The best order of 6 unequal ions on a ring

6 classical particles move on a circle of radius 1: 2 of kind A (charge q = 2), 3 of kind B (charge q = 3) and 1 of kind C (charge q = 9). A pair at chord distance r adds qq′/r. Find the order in the ground state, and enclose its energy E₀.

Bounds, including the cost of other orders, are rounded outwards (lower ones down, upper ones up), and the closest rival's energy down and its slack up. Percentages come from the printed bounds.

Clusters first. Each pair is best off diametrically opposite, which gives AA 1 × 2, AB 6 × 3, AC 2 × 9, BB 3 × 4.5, BC 3 × 13.5. So E₀ ≥ 92. The sum of a triple's three such pair energies has the minimum (certified as below) AAB 9.206 (×3), AAC 22.265 (×1), ABB 12.079 (×6), ABC 28.524 (×6), BBB 15.588 (×1), BBC 35.587 (×3). Each pair lies in 4 triples, and dividing the total by 4 gives E₀ ≥ 103.96. The 15 clusters of 4, divided by 6, give 113.50. The 6 clusters of 5, divided by 4, give 121.50.

In a fixed cyclic order a pair's angle θ stays between 0 and 2π, and with r = 2 sin(θ/2) its energy has a second derivative of at least (1/8)qq′. Under shifts δ with Σqδ = 0, the pairs' Taylor terms ½ × (1/8)qq′(δ − δ′)² add up to (11/8)Σqδ², as Σq = 22. So trial angles with net torques G (per radian) bound their whole order by E ≥ E_trial − Σ (2/11)G²/q. Take ABBBAC at 0, 49, 104, 159, 208, 284 degrees. For each later particle, a row gives the distance, the pair energy and the torque on that particle, each calculated from the angles.
A₁ | 0.829, 7.234, 7.937 | 1.576, 3.807, 1.487 | 1.967, 3.051, 0.283 | 1.941, 2.061, −0.257 | 1.231, 14.618, −9.355
B₂ | 0.923, 9.746, 9.361 | 1.638, 5.493, 1.923 | 1.967, 3.051, 0.283 | 1.774, 15.22, −3.961
B₃ | 0.923, 9.746, 9.361 | 1.576, 3.807, 1.487 | 2, 13.5, 0
B₄ | 0.829, 7.234, 7.937 | 1.774, 15.22, 3.961
A₅ | 1.231, 14.618, 9.355
particle | G | slack
A₁ | −0.095 | 0.00082
B₂ | 0.331 | 0.0066
B₃ | 0 | 0
B₄ | −0.331 | 0.0066
A₅ | 0.095 | 0.00082
C₆ | 0 | 0
The rows' pair energies sum to 30.771 + 33.51 + 27.053 + 22.454 + 14.618. The minimum for ABBBAC is therefore in [128.391, 128.407].

trial for ABBBAC | lower | upper | gap/E₀
equal spacing | 112 | 132 | 16%
equilibrium rounded to 5° | 128.354 | 128.416 | 0.048%
equilibrium rounded to 1° | 128.391 | 128.407 | 0.012%
equilibrium rounded to 0.1° | 128.40431 | 128.40473 | 0.00033%
Measured from the final upper bound, the cluster bounds leave 28%, 19%, 12% and 5.4%.

The closest rival, ABBABC, taken at 0, 49.3, 103.6, 151.2, 199.8, 284, has the torques 0.017, −0.026, 0.0004, 0.041, −0.011, −0.022, so it can't go below its energy less its slack, 128.543 − 0.001 = 128.542. Certifying all 6 orders (up to rotation and reflection) at their equilibria, in interval arithmetic, took 0.01 s.
rank | order | spacings, each to the nearest degree | E, at least
1 | ABBBAC | 49, 55, 55, 49, 76, 76 | 128.40467
2 | ABBABC | 49, 54, 48, 49, 84, 76 | 128.543
3 | AABBBC | 42, 47, 54, 56, 85, 75 | 128.564
4 | ABABBC | 49, 47, 48, 56, 85, 76 | 128.568
5 | ABABCB | 47, 47, 48, 84, 84, 48 | 128.688
6 | AABBCB | 41, 47, 55, 85, 84, 48 | 128.744
The first equilibrium's energy is at most 128.40468. So 128.40467 ≤ E₀ ≤ 128.40468, and the ground state is ABBBAC. Any inequivalent order costs at least 0.13 more, about 0.10% of E₀.